Boundary terms in a cluster bound for the Hubbard model of poly(2,5-cyclopentadienonylene sulfide)

An infinite chain of C5H2OS units is modelled by one π orbital on each of the sites A, B, C, D, E (carbon); F (carbonyl oxygen); G (sulfur). Each cell's bonds, with the far end's cell offset in brackets, are of five types:
  α: A–B, C–D, with t = 2.6
  β: E–F, with t = 2.6
  γ: A–E, D–E, with t = 2.2
  δ: B–C, with t = 2.2
  ζ: D–G, G–A(1), with t = 1.7
Coordination numbers are 3 for A, D and E, 2 for B, C and G, and 1 for F.

  H = −Σ_bonds t T_ij + Σ_sites [(U/2) q_i² + ε q_i],

with T_ij = Σ_σ (c†_iσ c_jσ + h.c.) and q_i = n_i − Z_i. Here U = 5; ε = 0, Z = 1 on A, B, C, D and E; ε = −2.4, Z = 1 on F; ε = 0, Z = 2 on G. Energies are in eV. There are n = 15/14 electrons per site, or 15/2 per cell (the neutral chain has 8 per cell, so it is doped), and e is the ground-state energy per site.

Take the cluster B0 C0 D0 E0 F0 G0, with sites numbered 1 to 6 in that order. Sites are named by position, so B1 is site B of cell 1. Which equalities between the means of equivalent operators raise its lower bound on e most, once the weights of H's own terms are optimized?

Bounds are rounded outwards (lower ones down, upper ones up). Gaps and percentages come from the printed numbers.

Averaging a ground state over the lattice's symmetries keeps its energy and gives equivalent terms equal means. The equivalent sites are A ~ D and B ~ C. So if a cluster operator h has the same total coefficient, for each type of term, as one cell of H − μ Σ q_i, then 7e + 0.5μ = ⟨h⟩, which is at least the lowest level λ of h over all sectors of particle number and Sᶻ. Each bound has its own best μ, and a cluster's means refer to a mixture of the lowest states of h with the right density. The cluster has the bonds α 23, β 45, γ 34, δ 12, ζ 36. Equal weights give
  h = −5.2 T_23 − 2.6 T_45 − 4.4 T_34 − 2.2 T_12 − 3.4 T_36 + 5 q_3² + 2.5(q_1² + q_2² + q_4² + q_5² + q_6²) − 2.4 q_5 − μ[(q_1 + q_2 + q_4 + q_5 + q_6) + 2 q_3],
and e ≥ −2.1074 at μ ≈ −0.68. The largest sector has 400 states. Some of the means that should agree are (uncertified)
  q_1² 0.254, q_2² 0.391;
  q_1 −0.106, q_2 −0.009.
The optimized weights, at μ = −0.57, round to
  h = −5.2 T_23 − 2.6 T_45 − 4.4 T_34 − 2.2 T_12 − 3.4 T_36 + 5 q_3² + 0.69 q_1² + 4.31 q_2² + 2.5 q_4² + 2.5 q_5² + 2.5 q_6² − 1.83 q_5 + 1.14 q_3 − 0.09 q_1 + 1.23 q_2 + 0.57 q_4 + 0.57 q_6.
With 0, 1, 2, … electrons the lowest levels are about 22.84, 11.10, 1.27, −4.56, −9.15, −12.57, −14.865, −14.869, −14.16, −11.31, −7.00, 3.13, 16.02. The proved minimum gives e ≥ [−14.8693 + 0.57 × 0.5]/7 ≥ −2.0835. A separate certificate, not shown, has less rounded coefficients, and its own minimum over all particle numbers gives −2.0832.

Upper bounds come from trial states. Uncorrelated sites, filled at random so as to minimize just the on-site terms, have energy 5/28. A Hartree–Fock state with no appreciable local spins and about equal densities on equivalent sites gives e ≤ −1.6568. Matrix-product states of bond dimension 16, 40 and 100 give e ≤ −1.7707, −1.8132 and −1.8225. A gap is the distance from a lower bound to −1.8225, relative to the energy 5/28 + 1.8225 ≈ 2.0011 gained over the uncorrelated sites.

If operators O₁ and O₂ are equivalent in the lattice, a multiple of O₁ − O₂ may be added to h, and the best one forces ⟨O₁⟩ = ⟨O₂⟩. We write S_i for the spin at i, X_ij = Σ_σ (c†_iσ c_jσ + h.c.)(n_i,−σ − ½), Y_ij = Σ_σ (c†_iσ c_jσ + h.c.)(n_i,−σ − n_j,−σ)², S_ij = ½ c†_i σ c_j + h.c. (σ being the Pauli matrices) and R_kij = c†_k↑ c†_k↓ (c_i↓ c_j↑ + c_j↓ c_i↑) + h.c. For the five types of operator whose means disagree most, among simple ones on up to three orbitals, imposing just the most violated relation gives
  T_24 − T_14, with mean 0.598: e ≥ −2.0416;
  Y_24 − Y_14, with mean 0.304: e ≥ −2.0529;
  T_15 − T_25, with mean 0.268: e ≥ −2.0752;
  q_5² T_24 − q_5² T_14, with mean 0.224: e ≥ −2.0518;
  q_1² T_24 − q_2² T_14, with mean 0.219: e ≥ −2.0586.
Each step below makes such trials and keeps the best, reoptimizing all coefficients. An arrow is a translation, and ~ another symmetry.
step | O₁ | O₂ | their sites | ⟨O₁⟩, ⟨O₂⟩ before | both after | lower bound | its rise as a share of the starting gap
1 | T_24 | T_14 | C0 E0 ~ B0 E0 | 0.246, −0.352 | 0.066 | −2.0416 | 16%
2 | S_5·S_24 | S_5·S_14 | F0 C0 E0 ~ F0 B0 E0 | 0.315, 0.015 | 0.221 | −2.0070 | 13%
3 | S_2·S_15 | S_1·S_25 | C0 B0 F0 ~ B0 C0 F0 | 0.151, 0.076 | 0.111 | −2.0019 | 2.0%
4 | S_1·S_5 | S_2·S_5 | B0 F0 ~ C0 F0 | −0.027, −0.066 | −0.052 | −2.0007 | 0.5%
5 | R_514 | R_524 | F0 B0 E0 ~ F0 C0 E0 | −0.119, −0.152 | −0.138 | −2.0000 | 0.3%
6 | X_24 | X_14 | C0 E0 ~ B0 E0 | 0.017, −0.001 | 0.013 | −1.9996 | 0.2%
7 | R_124 | R_214 | B0 C0 E0 ~ C0 B0 E0 | 0.031, 0.017 | 0.022 | −1.9991 | 0.2%
8 | S_2·S_14 | S_1·S_24 | C0 B0 E0 ~ B0 C0 E0 | −0.020, −0.040 | −0.028 | −1.9985 | 0.2%
9 | X_12 | X_21 | B0 C0 ~ C0 B0 | 0.002, −0.021 | −0.010 | −1.9982 | 0.1%
10 | Y_15 | Y_25 | B0 F0 ~ C0 F0 | −0.238, −0.256 | −0.249 | −1.9980 | 0.1%
11 | X_15 | X_25 | B0 F0 ~ C0 F0 | 0.013, −0.003 | 0.0002 | −1.9977 | 0.1%
12 | S_2·S_4 | S_1·S_4 | C0 E0 ~ B0 E0 | 0.017, 0.010 | 0.013 | −1.9973 | 0.2%
13 | T_15 | T_25 | B0 F0 ~ C0 F0 | −0.464, −0.472 | −0.470 | −1.9970 | 0.1%
14 | q_1 T_24 | q_2 T_14 | B0 C0 E0 ~ C0 B0 E0 | −0.019, −0.031 | −0.026 | −1.9969 | 0.04%
15 | q_2² T_14 | q_1² T_24 | C0 B0 E0 ~ B0 C0 E0 | 0.034, 0.028 | 0.032 | −1.9968 | 0.04%

Optimizing the weights of H's terms imposes 2 relations and gives −2.0832. Whole families, with P_ij = c†_i↑ c†_i↓ c_j↓ c_j↑ + h.c., add to that:
family | more relations | lower bound | share of that gap closed
+ T_ij | 2 | −2.0075 | 29%
+ S_k·S_ij | 5 | −2.0193 | 25%
+ q_k² T_ij | 5 | −2.0204 | 24%
+ Y_ij | 2 | −2.0251 | 22%
+ R_kij | 5 | −2.0310 | 20%
+ q_k T_ij | 5 | −2.0444 | 15%
+ q_k S_i·S_j | 5 | −2.0753 | 3.0%
+ S_i·S_j | 2 | −2.0759 | 2.8%
+ q_k² S_i·S_j | 5 | −2.0775 | 2.2%
+ P_ij | 2 | −2.0780 | 2.0%
+ X_ij | 5 | −2.0807 | 1.0%
+ q_i q_j² | 5 | −2.0825 | 0.3%
+ the families on up to two orbitals together | 22 | −1.9972 | 33%
+ the families on up to three orbitals together | 53 | −1.9964 | 33%
The first eight families' largest mismatches at the optimized weights are T_24 0.246 against T_14 −0.352; S_1·S_24 0.118 against S_2·S_14 −0.079; q_5² T_24 0.141 against q_5² T_14 −0.083; Y_24 0.119 against Y_14 −0.185; R_425 0.097 against R_415 −0.106; q_5 T_24 0.184 against q_5 T_14 −0.005; q_4 S_1·S_5 0.012 against q_4 S_2·S_5 −0.013; S_1·S_5 0.031 against S_2·S_5 −0.056.
The families q_k q_i q_j, q_i² q_j² and q_i q_j, with five relations in all, gain next to nothing alone and have no row. The last row took 2 s from a warm start, and the 15 chosen relations reach 99.5% of its gain over their starting point.

The gap 0.1739 of the best bound splits among the terms of H by the difference of their uncertified means:
term | coefficient per site | mean in the bound | in the best trial state | part of the gap
q_i² on A and D | 5/7 | 0.39048 | 0.36669 | −0.0170
q_i² on G | 5/14 | 0.34293 | 0.35714 | 0.0051
T_ij on α bonds | −26/35 | 1.33734 | 1.40489 | −0.0502
T_ij on β bonds | −13/35 | 1.61617 | 1.63108 | −0.0055
T_ij on γ bonds | −22/35 | 0.77716 | 0.59088 | 0.1171
T_ij on δ bonds | −11/35 | 0.99437 | 0.86969 | 0.0392
T_ij on ζ bonds | −17/35 | 0.94573 | 0.76008 | 0.0902
Four smaller terms, not listed, make up −0.0050.

Result: −1.9964 ≤ e ≤ −1.8225 eV, a gap of 8.7%. The lower bound comes from adding the families on up to three orbitals together, by a separate certificate that is not shown. The best mean-field energy found, −1.6568, is too high by 0.1657 to 0.3396.